One electron on the bare nuclei of acetaldehyde

The 7 nuclei of C₂H₄O are fixed by this idealized Z-matrix, in bohr and degrees:
C1
C2 C1 2.85
O3 C2 2.3 C1 123
H4 C1 2.05 C2 109 O3 −120
H5 C1 2.05 C2 110 O3 0
H6 C1 2.05 C2 109 O3 120
H7 C2 2.1 C1 116 H4 60
One nonrelativistic electron in ℝ³ has H = −½Δ − Σ Zᵢ/rᵢ in atomic units. We enclose the deepest levels of this ion, C₂H₄O²³⁺.

Bounds are rounded outwards (lower ones down, upper ones up). Percentages come from the printed numbers.

Near a nucleus Z, the other 6 attract by Φ + U₁ + U₂ + …, where the multipole Uₗ has the angular mean square (Mₗrˡ)²/(2l+1), so M₁ is the field. Its 1s level should be near e = −Z²/2 − Φ. Distances are shown rounded, but all sums use them unrounded.
C1: Φ = 6/2.85 + 8/4.53 + 3×1/2.05 + 1/4.22 ≈ 5.570, so e ≈ −23.570. The fields, 0.74 from C2, 0.39 from O3, 0.24 from H4, 0.24 from H5 and 2 more, combine to M₁ = 0.916; M₂ = 0.219 and M₃ = 0.206.
C2: Φ = 6/2.85 + 8/2.3 + 2×1/4.02 + 1/4.04 + 1/2.1 ≈ 6.805, so e ≈ −24.805. The fields, 1.5 from O3, 0.74 from C1, 0.23 from H7, 0.062 from H4 and 2 more, combine to M₁ = 1.06; M₂ = 0.692 and M₃ = 0.365.
O3: Φ = 6/4.53 + 6/2.3 + 2×1/5.83 + 1/4.80 + 1/3.83 ≈ 4.745, so e ≈ −36.745. The fields, 1.1 from C2, 0.29 from C1, 0.068 from H7, 0.043 from H5 and 2 more, combine to M₁ = 1.53; M₂ = 0.551 and M₃ = 0.220.

Cutting space into disjoint balls and their exterior, with Neumann conditions, lowers every level. For a nucleus alone in a ball of radius d, the slopes of hydrogen's regular s and p solutions at Zd give floors, in units of Z²: O (d = 1.1) has its first two levels above −0.501×64 and −0.151×64; C (d = 0.9) has its first two levels above −0.504×36 and −0.183×36; H (d = 0.6) has no level under −2.557. In O3's ball the others attract by at most Σ Z/(distance − 1.1) ≈ 6/3.43 + 6/1.2 + 2×1/4.73 + 1/3.70 + 1/2.73, which rounds up to 7.9. The exterior's potential is harmonic, so it is lowest on some ball's surface. For each ball, here are that attraction, the floors under its first two levels, and the floor under the potential on its surface.
ball | others | first | second | surface
C1 | 8.2 | −26.4 | −14.8 | −14.9
C2 | 10.6 | −28.8 | −17.2 | −17.3
O3 | 7.9 | −40.0 | −17.6 | −15.2
H5 (the worst H) | 8.8 | −11.4 | – | −10.5
So at most 3 levels lie under ρ = −17.6, set by O3's second level, and the ground energy is at least −40, against −288 for the united atom.

With that count, Temple's lower bound lies about σ²/(−17.6 − e) under the energy of a trial function with variance σ². A plain 1s has σ² ≈ M₁²/Z² + 9M₂²/2Z⁴ + 45M₃²/Z⁶. The factor 1 + Σ Uₗ(1/(lZ²) + r/((l+1)Z)), over l ≤ L, cancels those multipoles and gains about 9M₁²/4Z⁴ + 15M₂²/2Z⁶ + 525M₃²/8Z⁸.
C1: σ² ≈ 0.916²/36 + 0.219²/288 + 0.206²/1037 ≈ 0.024, and with every remainder bounded it is at most 0.024, costing 0.024/5.97 = 0.0040. Polarizing gains 0.0015 + 7.7×10⁻⁶ + 1.7×10⁻⁶, and leaves σ² ≤ 0.00034, 8.6×10⁻⁵, 3.3×10⁻⁵ for L = 1, 2, 3.
C2: σ² ≈ 1.06²/36 + 0.692²/288 + 0.365²/1037 ≈ 0.033, and with every remainder bounded it is at most 0.034, costing 0.034/7.21 = 0.0047. Polarizing gains 0.0020 + 7.7×10⁻⁵ + 5.2×10⁻⁶, and leaves σ² ≤ 0.0022, 0.00027, 8.4×10⁻⁵ for L = 1, 2, 3.
O3: σ² ≈ 1.53²/64 + 0.551²/910 + 0.220²/5825 ≈ 0.037, and with every remainder bounded it is at most 0.037, costing 0.037/19.1 = 0.0019. Polarizing gains 0.0013 + 8.7×10⁻⁶ + 1.9×10⁻⁷, and leaves σ² ≤ 0.00045, 2.7×10⁻⁵, 1.5×10⁻⁵ for L = 1, 2, 3.

Lehmann's method treats the 3 functions together: if (H−λ)(H−ρ) is negative on the span of m of them, m levels lie between λ and ρ. Terms between sites are bounded by Cauchy–Schwarz. This and Ritz's upper bounds take 0.3 s of interval arithmetic. The table has each level's enclosure without polarization, its widths before rounding as L grows, and the best enclosure.
level | near | L=0 | widths at L=1, 2, 3 | best | width/Φ
1 | O3 | [−36.7465, −36.7445] | 2×10⁻⁵, 1×10⁻⁶, 7×10⁻⁷ | [−36.7458235, −36.7458227] | 2×10⁻⁵%
2 | C2 | [−24.8100, −24.8052] | 0.0003, 4×10⁻⁵, 1×10⁻⁵ | [−24.80731, −24.80729] | 0.0003%
3 | C1 | [−23.5745, −23.5704] | 6×10⁻⁵, 1×10⁻⁵, 6×10⁻⁶ | [−23.571949, −23.571942] | 0.0001%

The C levels spread over at least 1.23, from C2 up to C1. To more digits C2's e is in [−24.8052324, −24.8052323], so level 2 lies between 0.00205 and 0.00208 below it. The balls' −40 was 8.9% too low.